An angle-dependent inverse-square term in three dimensions

(a) In polar coordinates in three dimensions, let K = −∇² − 1/r + V(θ)/r² with V = 2 + (1/2) cos θ + cos²θ (ħ²/2m = 1). Decide whether K is bounded below on states with L_z = 2, and if so enclose its lowest energy E₀ there.
(b) As in (a), with V = 2 + 4 cos θ + cos²θ.
(c) As in (a), with V = 2 + 9 cos θ + cos²θ.

Bounds are rounded outwards (lower ones down, upper ones up). Gaps and percentages come from the rounded numbers as printed.

(a) Let Λ be the lowest level with L_z = 2 of the angular operator H = L² + V. The radial problem has Λ/r², so by Hardy's inequality K is bounded below in this sector if Λ > −1/4, and not if Λ < −1/4. Writing ψ = f(θ) sin²θ e^(2iϕ) turns H into −Δ + V on f, where Δf = f″ + 5f′ cot θ, with weight sin⁵θ, and V gains the constant 6. With c = cos θ ∈ [−1, 1] and the constant 6 included, V = c² + c/2 + 8.

For real W(θ), integrating ‖f′ + Wf‖² by parts gives H = A†A + U, with A = d/dθ + W and U = V + div W − W², where div W = W′ + 5W cot θ. As A†A ≥ 0, Λ ≥ inf U, and a number lies under U if the difference can be written with no negative term. With W = a sin θ, U = (a² + 1)c² + (6a + 1/2)c + 8 − a², and inf U is largest near a = −0.0749. For W = −(1/8) sin θ,
  div W = −3c/4 and W² = 1/64 − c²/64
  U = 65c²/64 − c/4 + 511/64
  U − 255/32 = 65c²/64 − c/4 + 1/64 = (c − 1/8)² + c²/64 ≥ 0
so Λ ≥ 255/32 = 7.96875.

Take f = 1 − c/10, so that f′ = (1/10) sin θ. Averaging over the normalized measure, ⟨cⁿ⁺²⟩/⟨cⁿ⟩ = (n + 1)/(n + 7) and odd moments vanish, so ⟨c²⟩ = 1/7 and ⟨c⁴⟩ = 1/21. Then
  norm = ⟨c²/100 − c/5 + 1⟩ = 1/700 + 1 = 701/700
  kinetic = ⟨−c²/100 + 1/100⟩ = −1/700 + 1/100 = 3/350
  potential = ⟨c⁴/100 − 39c³/200 + 49c²/50 − 11c/10 + 8⟩ = 1/2100 + 7/50 + 8 = 3419/420
and Λ ≤ (3/350 + 3419/420)/(701/700) = 17113/2103 < 8.137423.

So K is bounded below in this sector. Its Friedrichs extension has E₀ = −1/(1 + 2√(Λ + 1/4))², which increases with Λ: E₀ ≥ −1/(1 + 2√(263/32))² = −1/(1 + √526/4)² > −0.022055 and E₀ ≤ −1/(1 + 2√(70555/8412))² < −0.021675.

So −0.022055 ≤ E₀ ≤ −0.021675, a gap of 1.8% of the binding energy. Numerically (uncertified) E₀ ≈ −0.0216805. On the same scale the lower bound misses it by 1.7%, and the upper by 0.025%.

(b) With c = cos θ ∈ [−1, 1] and the constant 6 included, V = c² + 4c + 8.

With W = a sin θ, U = (a² + 1)c² + (6a + 4)c + 8 − a², and inf U is largest near a = −0.583. For W = −(3/5) sin θ,
  div W = −18c/5 and W² = 9/25 − 9c²/25
  U = 34c²/25 + 2c/5 + 191/25
  U − 38/5 = 34c²/25 + 2c/5 + 1/25 = (34/25)(c + 5/34)² + 9/850 ≥ 0
so Λ ≥ 38/5 = 7.6.

Take f = 1 − 2c/3, so that f′ = (2/3) sin θ. Averaging over the normalized measure, ⟨cⁿ⁺²⟩/⟨cⁿ⟩ = (n + 1)/(n + 7) and odd moments vanish, so ⟨c²⟩ = 1/7 and ⟨c⁴⟩ = 1/21. Then
  norm = ⟨4c²/9 − 4c/3 + 1⟩ = 4/63 + 1 = 67/63
  kinetic = ⟨−4c²/9 + 4/9⟩ = −4/63 + 4/9 = 8/21
  potential = ⟨4c⁴/9 + 4c³/9 − 7c²/9 − 20c/3 + 8⟩ = 4/189 − 1/9 + 8 = 1495/189
and Λ ≤ (8/21 + 1495/189)/(67/63) = 1567/201 < 7.796020.

So K is bounded below in this sector. Its Friedrichs extension has E₀ = −1/(1 + 2√(Λ + 1/4))², which increases with Λ: E₀ ≥ −1/(1 + 2√(157/20))² = −1/(1 + √785/5)² > −0.022933 and E₀ ≤ −1/(1 + 2√(6469/804))² < −0.022456.

So −0.022933 ≤ E₀ ≤ −0.022456, a gap of 2.1% of the binding energy. Numerically (uncertified) E₀ ≈ −0.0224720. On the same scale the lower bound misses it by 2.1%, and the upper by 0.071%.

(c) With c = cos θ ∈ [−1, 1] and the constant 6 included, V = c² + 9c + 8.

With W = (bc + a) sin θ, U = b²c⁴ + 2abc³ + (a² − b² + 7b + 1)c² + (−2ab + 6a + 9)c − a² − b + 8, and inf U is largest near a = −1.34 and b = −0.262. For W = (−c/4 − 53/40) sin θ,
  div W = −7c²/4 − 159c/20 + 1/4 and W² = −c⁴/16 − 53c³/80 − 2709c²/1600 + 53c/80 + 2809/1600
  U = c⁴/16 + 53c³/80 + 1509c²/1600 + 31c/80 + 10391/1600
  U − 103/16 = (c + 3/10)²(c + 1)(c/16 + 9/16) + (1/160)(1 − c) ≥ 0
so Λ ≥ 103/16 = 6.4375.

Take f = 1 − 3c/2 + 3c²/4, so that f′ = (3/2 − 3c/2) sin θ. Averaging over the normalized measure, ⟨cⁿ⁺²⟩/⟨cⁿ⟩ = (n + 1)/(n + 7) and odd moments vanish, so ⟨c²⟩ = 1/7, ⟨c⁴⟩ = 1/21 and ⟨c⁶⟩ = 5/231. Then
  norm = ⟨9c⁴/16 − 9c³/4 + 15c²/4 − 3c + 1⟩ = 3/112 + 15/28 + 1 = 25/16
  kinetic = ⟨−9c⁴/4 + 9c³/2 − 9c/2 + 9/4⟩ = −3/28 + 9/4 = 15/7
  potential = ⟨9c⁶/16 + 45c⁵/16 − 12c⁴ + 51c³/4 + 4c² − 15c + 8⟩ = 15/1232 − 4/7 + 4/7 + 8 = 9871/1232
and Λ ≤ (15/7 + 9871/1232)/(25/16) = 12511/1925 < 6.499221.

So K is bounded below in this sector. Its Friedrichs extension has E₀ = −1/(1 + 2√(Λ + 1/4))², which increases with Λ: E₀ ≥ −1/(1 + 2√(107/16))² = −1/(1 + √107/2)² > −0.026251 and E₀ ≤ −1/(1 + 2√(51969/7700))² < −0.026049.

So −0.026251 ≤ E₀ ≤ −0.026049, a gap of 0.77% of the binding energy. Numerically (uncertified) E₀ ≈ −0.0260727. On the same scale the lower bound misses it by 0.68%, and the upper by 0.091%.